Slowest relaxation of recombination at two loci

N particles react by
A + E ⇌ B + D, k = 1 forward, 2 back
A + F ⇌ C + D, k = 1 forward, 6 back
B + F ⇌ C + E, k = 1 forward, 3 back
at rates k·nn′/N, or k·n(n − 1)/N for like reactants. Bound the master equation's least nonzero decay rate Δ, over all compositions, as N → ∞.

All bounds are rounded outwards (lower ones down, upper ones up). The percentage width comes from the printed bounds.

Write dp/dt = −Hp/N. Detailed balance holds at A:B:C:D:E:F = 2:1:1:1:1:3, so H is similar to a sum of positive terms hᵢⱼ, one for each pair of particles. It conserves n(B) + n(C) − n(D), n(B) + n(E) and n(C) + n(F). Two particles: H = [[1,−2], [−1,2]] on AE,BD; H = [[1,−6], [−1,6]] on AF,CD; H = [[1,−3], [−1,3]] on BF,CE; and H = 0 on any other pair. So a pair term has norm 7.

Upper bounds. The fractions obey a′ = −ae − af + 2bd + 6cd, b′ = ae − 2bd − bf + 3ce, c′ = af + bf − 6cd − 3ce, d′ = ae + af − 2bd − 6cd, e′ = −ae + 2bd + bf − 3ce, f′ = −af − bf + 6cd + 3ce. Near an equilibrium, linear observables are eigenfunctions up to an error of order 1/√N, so each nonzero eigenvalue x of the linearized dynamics is at least Δ. Among the species present, its matrix is minus the Jacobian. For absent species it is instead minus the rate matrix of one such particle in that background, which counts as lost when a reaction leaves two of them. A search for equilibria with low x gave these examples. By composition A:B:C:D:E:F,
1:0:0:0:0:0 has [[0,0,0,0,0,0], [0,0,0,0,0,0], [0,0,0,0,0,0], [0,0,0,0,0,0], [0,0,0,0,1,0], [0,0,0,0,0,1]], x⁴(x − 1)² = 0, so Δ ≤ 1.
0:1:0:0:0:0 has [[0,0,0,0,0,0], [0,0,0,0,0,0], [0,0,0,0,0,0], [0,0,0,2,0,0], [0,0,0,0,0,0], [0,0,0,0,0,1]], x⁴(x − 1)(x − 2) = 0, so Δ ≤ 1.
0:0:0:0:1:0 has [[1,0,0,0,0,0], [0,0,0,0,0,0], [0,0,3,0,0,0], [0,0,0,0,0,0], [0,0,0,0,0,0], [0,0,0,0,0,0]], x⁴(x − 1)(x − 3) = 0, so Δ ≤ 1.
0:0:0:0:0:1 has [[1,0,0,0,0,0], [0,1,0,0,0,0], [0,0,0,0,0,0], [0,0,0,0,0,0], [0,0,0,0,0,0], [0,0,0,0,0,0]], x⁴(x − 1)² = 0, so Δ ≤ 1.
1:1:0:0:0:0 has [[0,0,0,0,0,0], [0,0,0,0,0,0], [0,0,0,0,0,0], [0,0,0,2,−1,0], [0,0,0,−2,1,0], [0,0,0,0,0,2]]/2, x⁴(x − 1)(2x − 3) = 0, so Δ ≤ 1.
0:0:0:0:1:1 has [[2,0,0,0,0,0], [0,1,−3,0,0,0], [0,−1,3,0,0,0], [0,0,0,0,0,0], [0,0,0,0,0,0], [0,0,0,0,0,0]]/2, x⁴(x − 1)(x − 2) = 0, so Δ ≤ 1.

Lower bounds. H² sums products of pair terms that coincide (≥ 0), share one particle (T) or are disjoint (R ≥ 0). If T + tR ≥ κH for n particles and some fixed t, averaging over the n-subsets of N particles gives T + tR(n − 3)/(N − 3) ≥ κH(N − 2)/(n − 2). For large N the left side is at most H², so Δ ≥ κ/(n − 2). For n = 3, κ is the least generalized eigenvalue away from the zero mode. On the classes of connected states on which H acts, leaving out repeated spectra:
AAE,ABD: H = [[2,−2], [−2,2]], T = [[2,−2], [−2,2]], κ = 1
ABE,BBD: H = [[1,−4], [−1,4]], T = [[2,−8], [−2,8]], κ = 2
ABF,ACE,BCD: H = [[2,−3,−6], [−1,4,−2], [−1,−1,8]], T = [[2,0,−12], [0,6,−12], [−2,−6,24]], 5κ² − 20κ + 12 = 0, κ = (10 − 2√10)/5
ACF,CCD: H = [[1,−12], [−1,12]], T = [[6,−72], [−6,72]], κ = 6
AEF,BDF,CDE: H = [[2,−2,−6], [−1,3,−3], [−1,−1,9]], T = [[2,2,−18], [1,4,−18], [−3,−6,36]], 2κ² − 9κ + 3 = 0, κ = (9 − √57)/4
BCF,CCE: H = [[1,−6], [−1,6]], T = [[3,−18], [−3,18]], κ = 3
So Δ ≥ 0.362.
For n = 4, t = 1, κ is the least generalized eigenvalue away from the zero mode. On the worst classes of connected states on which H acts, leaving out repeated spectra:
AAAE,AABD: H = [[3,−2], [−3,2]], T + R = [[6,−4], [−6,4]], κ = 2
AABF,AACE,ABCD: H = [[3,−3,−6], [−1,5,−2], [−2,−2,8]], T + R = [[6,0,−18], [0,14,−14], [−6,−14,32]], κ² − 6κ + 7 = 0, κ = 3 − √2
AAEE,ABDE,BBDD: H = [[4,−2,0], [−4,3,−8], [0,−1,8]], T + R = [[12,−8,16], [−16,16,−64], [4,−8,48]], κ² − 9κ + 16 = 0, κ = (9 − √17)/2
AAEF,ABDF,ACDE,BCDD: H = [[4,−2,−6,0], [−2,4,−3,−12], [−2,−1,10,−4], [0,−1,−1,16]], T + R = [[12,−4,−36,48], [−4,18,−6,−144], [−12,−2,62,−80], [4,−12,−20,176]], 9κ³ − 167κ² + 816κ − 976 = 0, κ = 1.786
AAFF,ACDF,CCDD: H = [[4,−6,0], [−4,7,−24], [0,−1,24]], T + R = [[12,−24,144], [−16,48,−576], [4,−24,432]], κ² − 21κ + 48 = 0, κ = (21 − √249)/2
ABBF,ABCE,BBCD: H = [[3,−3,−6], [−2,4,−4], [−1,−1,10]], T + R = [[6,−3,−24], [−2,11,−32], [−4,−8,56]], 2κ² − 15κ + 20 = 0, κ = (15 − √65)/4
ABEF,ACEE,BBDF,BCDE: H = [[3,−6,−4,−6], [−1,8,0,−2], [−1,0,6,−3], [−1,−2,−2,11]], T + R = [[11,−30,−12,−18], [−5,44,8,−26], [−3,12,26,−33], [−3,−26,−22,77]], 19κ³ − 289κ² + 1325κ − 1871 = 0, κ = 2.867
ABFF,ACEF,BCDF,CCDE: H = [[4,−3,−6,0], [−2,5,−2,−12], [−2,−1,9,−6], [0,−1,−1,18]], T + R = [[12,−9,−30,72], [−6,23,2,−180], [−10,1,49,−126], [4,−15,−21,234]], 17κ³ − 339κ² + 1647κ − 2157 = 0, κ = 2.184
ADEF,BDDF,CDDE: H = [[2,−4,−12], [−1,5,−3], [−1,−1,15]], T + R = [[10,−4,−108], [−1,16,−36], [−9,−12,144]], 3κ² − 37κ + 78 = 0, κ = (37 − √433)/6
AEEF,BDEF,CDEE: H = [[3,−2,−6], [−2,3,−6], [−1,−1,12]], T + R = [[6,0,−36], [0,9,−54], [−6,−9,90]], 5κ² − 45κ + 54 = 0, κ = (45 − 3√105)/10
AEFF,BDFF,CDEF: H = [[3,−2,−6], [−1,4,−3], [−2,−2,9]], T + R = [[6,4,−24], [2,10,−21], [−8,−14,45]], (κ − 1)(5κ − 26) = 0, κ = 1
BBFF,BCEF,CCEE: H = [[4,−3,0], [−4,4,−12], [0,−1,12]], T + R = [[12,−12,36], [−16,24,−144], [4,−12,108]], κ² − 12κ + 24 = 0, κ = 6 − 2√3
So Δ ≥ 1/2.

Lower bounds on Δ as n grows. Knabe's version uses only the n-particle gap ε and the pair term's norm, and the other columns are κ/(n − 2):
n | largest matrix | gap ε of H ≥ | Knabe (ε − 7)/(n − 2) | t = 0 | t = 1 | t = 100 | seconds
3 | 3 | 4 | none | 0.362 | 0.362 | 0.362 | 0.1
4 | 4 | 5 | none | 1/2 | 1/2 | 1/2 | 0.2
5 | 5 | 6 | none | 0.587 | 0.587 | 0.587 | 0.4
7 | 8 | 8 | 1/5 | 0.694 | 0.694 | 0.694 | 1
10 | 14 | 11 | 1/2 | 0.776 | 0.776 | 0.776 | 4

So 0.776 ≤ Δ ≤ 1, a width of 22% of the upper bound. A worst state (uncertified) at n = 10, t = 100 has mean composition 6:4:<1:4:16:70%, against 0:0:0:0:0:100% for the nearest tied best equilibrium above.